Size consistency of a 2-RDM bound: one C–H σ bond and one C–O σ bond of the molecule OC1CN1 with its O–C2 bond stretched to 2.10 Å, far from a copy

A. The molecule C₂H₅NO (SMILES OC1CN1, with its heavy atoms numbered from the left), with its O–C2 bond stretched from 1.38 to 2.10 Å. Bond lengths in Å: C2–H6 1.09. We keep 4 electrons in 4 atom-centred combinations of RHF/cc-pVDZ orbitals, and freeze the other 28. They are 1 = sp(C2→H6), 2 = s(H6), 3 = p(O→C2), 4 = sp(C2→O).

B is a copy of A, with orbitals 5, 6, 7 and 8.

H = Σ h_pq E_pq + ½ Σ (pq|rs)(E_pq E_rs − δ_qr E_ps), where E_pq = a_p†a_q + b_p†b_q, and a and b annihilate up and down electrons. Our bounds are for this finite model, defined by these rounded integrals, with h_pq = h_qp, (pq|rs) = (qp|rs) = (rs|pq) and all others zero. All energies are in millihartree.
h11 = −1816, h22 = −1422, h33 = −1482, h44 = −1619, h55 = −1816, h66 = −1422, h77 = −1482, h88 = −1619, h12 = −440, h13 = −11, h14 = −124, h23 = −14, h24 = 30, h34 = −136, h56 = −440, h57 = −11, h58 = −124, h67 = −14, h68 = 30, h78 = −136
(11|11) = 841, (11|22) = 511, (11|33) = 270, (11|44) = 605, (22|22) = 800, (22|33) = 206, (22|44) = 362, (33|33) = 781, (33|44) = 337, (44|44) = 653, (55|55) = 841, (55|66) = 511, (55|77) = 270, (55|88) = 605, (66|66) = 800, (66|77) = 206, (66|88) = 362, (77|77) = 781, (77|88) = 337, (88|88) = 653
(12|12) = 15, (13|13) = 2, (14|14) = 65, (24|24) = 8, (34|34) = 10, (56|56) = 15, (57|57) = 2, (58|58) = 65, (68|68) = 8, (78|78) = 10
(11|12) = 9, (11|13) = 1, (11|14) = 1, (11|23) = −1, (11|24) = −4, (11|34) = −22, (22|12) = 24, (22|13) = 3, (22|14) = −7, (22|23) = −5, (22|24) = −32, (22|34) = −9, (33|12) = −2, (33|13) = −9, (33|14) = 26, (33|23) = 1, (33|24) = 10, (33|34) = −2, (44|12) = −13, (44|13) = −1, (44|14) = 29, (44|23) = 2, (44|24) = 16, (44|34) = −2, (55|56) = 9, (55|57) = 1, (55|58) = 1, (55|67) = −1, (55|68) = −4, (55|78) = −22, (66|56) = 24, (66|57) = 3, (66|58) = −7, (66|67) = −5, (66|68) = −32, (66|78) = −9, (77|56) = −2, (77|57) = −9, (77|58) = 26, (77|67) = 1, (77|68) = 10, (77|78) = −2, (88|56) = −13, (88|57) = −1, (88|58) = 29, (88|67) = 2, (88|68) = 16, (88|78) = −2
(12|14) = −1, (12|24) = −4, (13|14) = −8, (14|24) = 1, (14|34) = 6, (23|34) = 1, (24|34) = 2, (56|58) = −1, (56|68) = −4, (57|58) = −8, (58|68) = 1, (58|78) = 6, (67|78) = 1, (68|78) = 2

A and B are so far apart that they don't interact, but we treat them as one system, so N = 8. Does the error of a lower bound add over the two, and how cheaply can we bound the energy E of the lowest singlet to within 0.2, using no density matrix that covers a whole molecule? The variational 2-RDM (two-electron reduced density matrix) lower bound, or bootstrap, is a semidefinite program. Its unknowns are the one- and two-body moments (expectation values), and it minimizes ⟨H⟩ under conditions that the true state meets. The moments that it finds, the minimizer, need not be those of any state. They can be taken real, and averaged over spin rotations, the changes of orbitals' signs that leave H unchanged and a common phase of A's orbitals. We start with the sum rules ⟨N⟩ = 8, ⟨E_pq N⟩ = 8⟨E_pq⟩ and ⟨S²⟩ = 0, and with ⟨O†O⟩ ≥ 0 for every O that removes two electrons (the P condition), adds two (Q) or moves one (G). At each step we try further conditions, going on to larger ones, up to a limit, if none gains much. We shortlist them by their results, and from that list keep the cheapest that meets the target, or else the cheapest that gains at least half as much as the best.

For orbital 1, say, α1 = a1†a1, β1 = b1†b1, α1′ = 1 − α1, n1 = E11, q1 = n1 − 1, S1 is its spin, and s1 projects on single occupation. A configuration lists the number of electrons in each orbital. The upper bound comes from a trial state, here the lowest singlet eigenvector, at −10067.730. Its main configurations, with their weights rounded down, are 11111111 14.1%, 11112011 6.4%, 20111111 6.4%, 11111120 6.1%, 11201111 6.1%, 02111111 3.8%. Numbers are computed in floating point unless they are called proved. Proved bounds are rounded outwards. Unproved energies and gains can be off by 1 in their last digit, as we round them so that they add up. Working uses the printed numbers, an expectation value given without working uses the unrounded moments, and a 0 may be a small number rounded.

The best way to share the electrons is A with 4 electrons and spin 0, at −5033.865, and B with 4 electrons and spin 0, at −5033.865. On each alone, P, Q and G leave gaps of 1.400 and 1.400, which add up to 2.800. H has no terms that link A and B, so equally good minimizers can differ in the moments that do, and a difference or violation there may cost no energy.

Step 1. P, Q and G give −10071.514, which leaves a gap of 3.784. We show a few of the moments, rounded, in units of 10⁻⁴. We mostly pick ones that differ a lot from the trial state's, or that a test below depends on.
moment | meaning | trial state | minimizer
q5q7 | excess electrons in sp(C2→H6) of B times excess electrons in p(O→C2) of B | 550 | 612
q5q8 | excess electrons in sp(C2→H6) of B times excess electrons in sp(C2→O) of B | −612 | −670
S1·S4 | spin correlation of sp(C2→H6) of A and sp(C2→O) of A | 86 | 165
S5·S8 | spin correlation of sp(C2→H6) of B and sp(C2→O) of B | 86 | 165
S6·S8 | spin correlation of s(H6) of B and sp(C2→O) of B | −95 | −163
E41² | a pair from sp(C2→H6) of A to sp(C2→O) of A | −89 | −164
E85² | a pair from sp(C2→H6) of B to sp(C2→O) of B | −89 | −164
Against the trial state, the minimizer changes the terms of H that move no electrons by −8.03. Among the others, it saves most on moving a pair from sp(C2→H6) of A to sp(C2→O) of A (−0.49), then a pair from sp(C2→H6) of B to sp(C2→O) of B (−0.49), then two electrons from sp(C2→H6) of A to p(O→C2) of A and sp(C2→O) of A (−0.22).

From the trial state to the minimizer, A's mean number of electrons goes 4.0000 → 4.0000, its variance 0.0000 → 0.0012 and its squared spin 0.0000 → 0.0007. A's energy changes by −1.892, and B's by −1.892.

At each step we separately build a bound on each molecule's own energy, and may reserve a numbered test for one of them, even if other kinds of test promise more. To find the other numbered tests, we scan thousands of simple inequalities at the minimizer, and pick a few that it breaks, favouring short ones with a large estimated gain.

Erdahl's T1 condition is ⟨O†O + OO†⟩ ≥ 0 for any sum O of products of three annihilators. The three-body terms cancel.
(1) This tests the amplitude for moving an electron from p(O→C2) of B to sp(C2→O) of B with the T1 operators u = a5a6b8 and v = a5a6b7, writing (u,v) for ⟨u†v + vu†⟩.
(u,u) = ⟨α5α6β8 + α5′α6′β8′⟩ = ⟨¼ + ¼ q5q6 + ¼ q5q8 + ¼ q6q8 + ⅓ S5·S6 − ⅓ S5·S8 − ⅓ S6·S8⟩ = 2500 + ¼(−4196) + ¼(−670) + ¼(568) + ⅓(−4294) − ⅓(165) − ⅓(−163) = −6.5, which is already impossible
(v,v) = ⟨α5α6β7 + α5′α6′β7′⟩ = ⟨¼ + ¼ q5q6 + ¼ q5q7 + ¼ q6q7 + ⅓ S5·S6 − ⅓ S5·S7 − ⅓ S6·S7⟩ = 2500 + ¼(−4196) + ¼(612) + ¼(−590) + ⅓(−4294) − ⅓(−176) − ⅓(119) ≈ 44
(u,v) = ⟨−b8†b7 + b8†b7α5 + b8†b7α6⟩ = ⟨⅙ E87 + ⅓ E87q5 + ⅓ E87q6 + ⅙ E57E85 + ⅙ E67E86⟩ = ⅙(8665) + ⅓(1222) + ⅓(−1111) + ⅙(−5025) + ⅙(−3676) = 31
For O = 3u − v, (O,O) = 9(−6.5) + 44 − 6(31) = −200.5, which is impossible. The trial state gives 32.

(2) An odd number of electrons in sp(C2→H6) of B, s(H6) of B and sp(C2→O) of B leaves a net spin. With Y = q5 + q6 + q8 and T = S5 + S6 + S8, Y + 2Tz is odd, so its square is at least 1, and averaging over rotations gives 3Y² + 4T² ≥ 3.
⟨Y²⟩ = ⟨3 − s5 − s6 − s8 + 2 q5q6 + 2 q5q8 + 2 q6q8⟩ = 30000 − 5742 − 5782 − 6505 + 2(−4196) + 2(−670) + 2(568) = 3375
⟨T²⟩ = ⟨¾ s5 + ¾ s6 + ¾ s8 + 2 S5·S6 + 2 S5·S8 + 2 S6·S8⟩ = ¾(5742) + ¾(5782) + ¾(6505) + 2(−4294) + 2(165) + 2(−163) ≈ 4938
⟨3Y² + 4T² − 3⟩ = 3(3375) + 4(4938) − 30000 = −123, which is impossible. The trial state gives 0.

(3) Let F be the part of H on molecule B.
Diagonalizing it for each number of electrons and spin that can occur there, and rounding down to eighths, shows that F is at least: (0, 0) 0, (1, ½) −2119.625, (2, 0) −3566.375, (2, 1) −3455.5, (3, ½) −4563.5, (3, 3/2) −4192.375, (4, 0) −5033.875, (4, 1) −4838.125, (4, 2) −4148, (5, ½) −4829.125, (5, 3/2) −4174.375, (6, 0) −4138.875, (6, 1) −3857.75, (7, ½) −2709.125, (8, 0) −639.
With X = n5 + n6 + n7 + n8 − 4 and T = S5 + S6 + S7 + S8, it follows that F ≥ L = −5033.875 − 133 X + 272 X² + 87 T². This is a subsystem constraint.
As plain numbers, the minimizer has ⟨F⟩ = −5035.76, ⟨X⟩ = 0, ⟨X²⟩ = 0.0012 and ⟨T²⟩ = 0.0007, so ⟨F − L⟩ = −5035.76 + 5033.875 + 133(0) − 272(0.0012) − 87(0.0007) ≈ −2.27, which is impossible. The trial state gives 0.01.

T2 is like T1, but for products of a creator followed by two annihilators. Braces limit O to some orbitals. Three sets in braces give the orbitals for each of O's three factors. Doublet or quartet limits O to that spin. We can ask that a few orbitals have a positive reduced density matrix, with only the electron numbers and spins that the other orbitals can complete. Its higher moments are new unknowns, shared with any other condition on those orbitals.
A condition's cost is its number of Lagrange multipliers: one for an equation or inequality, and r(r + 1)/2 for each spin block with r rows, which makes 6304 for P, Q and G. Its least eigenvalue is that of its matrix at the current minimizer, in the moments' units, with a row for each distinct product of operators. Its gain is the rise in the bound when we add it and solve again. A density matrix has a row for each allowed state. Higher moments are chosen to make the least eigenvalue as large as possible, even where kept conditions share them.
We usually include T1 or T2 on one whole molecule, drawn at random. To search for good orbitals for another condition, we estimate the gains of many choices, solve with up to three of the most promising, and list the best. Other candidates may just take the orbitals of a numbered test. In all we solve with 14 conditions, and list 10.
condition | cost | least eigenvalue | gain
(2) alone | 1 | – | 0.176
(3) alone | 1 | – | 1.991
(1) with any coefficients | 3 | −21 | 0.427
T1 on {5}{6}{7,8} | 13 | −27 | 0.670
density matrix of {5,6,8} | 105 | −1.6 | 1.341
T1 on {1,2,3,4} | 220 | −38 | 1.819
doublet T2 on {6,7,8}†{5,6}{6,7} | 231 | −35 | 0.780
T2 on {5,7,8}†{5,7}{5,6,7,8} | 786 | −41 | 1.450
doublet T1 on {1,3}{1,2,4}{2,3,4,7,8} | 820 | −35 | 1.753
T1 on {2,5,6,7,8} | 875 | −38 | 1.819
We keep (3) alone, and the gap falls to 1.793.

Step 2.
moment | meaning | trial state | minimizer
S1·S4 | spin correlation of sp(C2→H6) of A and sp(C2→O) of A | 86 | 162
S2·S4 | spin correlation of s(H6) of A and sp(C2→O) of A | −95 | −161
S5·S8 | spin correlation of sp(C2→H6) of B and sp(C2→O) of B | 86 | 176
S6·S7 | spin correlation of s(H6) of B and p(O→C2) of B | 51 | 129
E85² | a pair from sp(C2→H6) of B to sp(C2→O) of B | −89 | −168

A's mean number of electrons goes 4.0000 → 3.9996, its variance 0.0000 → 0.0004 and its squared spin 0.0000 → 0.0001. A's energy changes by −1.858, and B's by +0.065.

(4) An odd number of electrons in sp(C2→H6) of A, s(H6) of A and sp(C2→O) of A leaves a net spin. With Y = q1 + q2 + q4 and T = S1 + S2 + S4, Y + 2Tz is odd, so 3Y² + 4T² ≥ 3.
⟨Y²⟩ = ⟨3 − s1 − s2 − s4 + 2 q1q2 + 2 q1q4 + 2 q2q4⟩ = 30000 − 5735 − 5776 − 6504 + 2(−4201) + 2(−673) + 2(573) = 3383
⟨T²⟩ = ⟨¾ s1 + ¾ s2 + ¾ s4 + 2 S1·S2 + 2 S1·S4 + 2 S2·S4⟩ = ¾(5735) + ¾(5776) + ¾(6504) + 2(−4288) + 2(162) + 2(−161) ≈ 4937
⟨3Y² + 4T² − 3⟩ = 3(3383) + 4(4937) − 30000 = −103, which is impossible. The trial state gives 0.

(5) This tests the amplitude for moving an electron from p(O→C2) of A to sp(C2→O) of A with the T1 operators u = a1a2b4, v = a1a2b3 and w = a1b2a4.
(u,u) = ⟨α1α2β4 + α1′α2′β4′⟩ = ⟨¼ + ¼ q1q2 + ¼ q1q4 + ¼ q2q4 + ⅓ S1·S2 − ⅓ S1·S4 − ⅓ S2·S4⟩ = −5, which is already impossible
(v,v) = ⟨α1α2β3 + α1′α2′β3′⟩ = ⟨¼ + ¼ q1q2 + ¼ q1q3 + ¼ q2q3 + ⅓ S1·S2 − ⅓ S1·S3 − ⅓ S2·S3⟩ = 44
(w,w) = ⟨α1β2α4 + α1′β2′α4′⟩ = ⟨¼ + ¼ q1q2 + ¼ q1q4 + ¼ q2q4 − ⅓ S1·S2 + ⅓ S1·S4 − ⅓ S2·S4⟩ = 2962
(u,v) = ⟨−b4†b3 + b4†b3α1 + b4†b3α2⟩ = ⟨⅙ E43 + ⅓ E43q1 + ⅓ E43q2 + ⅙ E13E41 + ⅙ E23E42⟩ = 27
(u,w) = ⟨−a2†b4†b2a4⟩ = ⟨⅔ S2·S4⟩ = −108
(v,w) = ⟨−a4†b2†b3a2⟩ = ⟨−⅙ E43 − ⅙ E43q2 − ⅓ E23E42⟩ = −34
For O = 20u − 8v + w, (O,O) = 400(−5) + 64(44) + 2962 − 320(27) + 40(−108) − 16(−34) = −8638, which is impossible. The trial state gives 2402.

We solve with 12 conditions, and list 9.
condition | cost | least eigenvalue | gain
(4) alone | 1 | – | 0.159
(5) with any coefficients | 6 | −20 | 0.524
T1 on {1}{2}{3,4} | 13 | −24 | 0.589
density matrix of {1,2,4} | 105 | −1.5 | 1.368
doublet T1 on {1,3}{1,2,4}{1,2,4} | 120 | −30 | 1.373
T1 on {1,2,3,4} | 220 | −33 | 1.719
doublet T2 on {2,3,4}†{1,2}{2,3} | 231 | −29 | 0.642
T2 on {1,3,4}†{1}{1,2,3,4} | 276 | −26 | 0.715
T2 on {1,2,3,4} | 2380 | −48 | 1.776
We keep T1 on {1,2,3,4}, and the gap falls to 0.074.

In place of our additions, the density matrices of {1,2,3,4} and {5,6,7,8} would treat each molecule exactly, cost 1890 and leave 0.000. Since H conserves A's number of electrons, we could also fix it with further sum rules, and take the least of the bounds for all possible numbers. For those nearest the trial state's, P, Q and G alone then give −9394.536 for 3, −10070.610 for 4 and −9394.536 for 5.

T2′ extends T2 by letting each of its two squares add its own single annihilators, on any of the same orbitals, to O.
Our two additions cost 221, and meet the target. Leaving out each addition in turn would lose 1.891 and 1.719. For comparison, P, Q and G would leave 0.122 with all of T1 at a cost of 15792, or 0.000 with all of T2′ at a cost of 164856.

For the conditions that we kept, the Lagrange multipliers write H as a constant plus terms with nonnegative expectation values (a sum-of-squares certificate, too long to print). Rounding them and the trial state, checking in exact arithmetic and rounding the result outwards proves −10067.804 ≤ E ≤ −10067.729.
Evaluating the certificate in the trial state shows where the remaining gap is, rounded so as to add up: 0.016 in P, 0.015 in Q, 0.027 in G, 0.010 in (3) and 0.006 in T1 on {1,2,3,4}.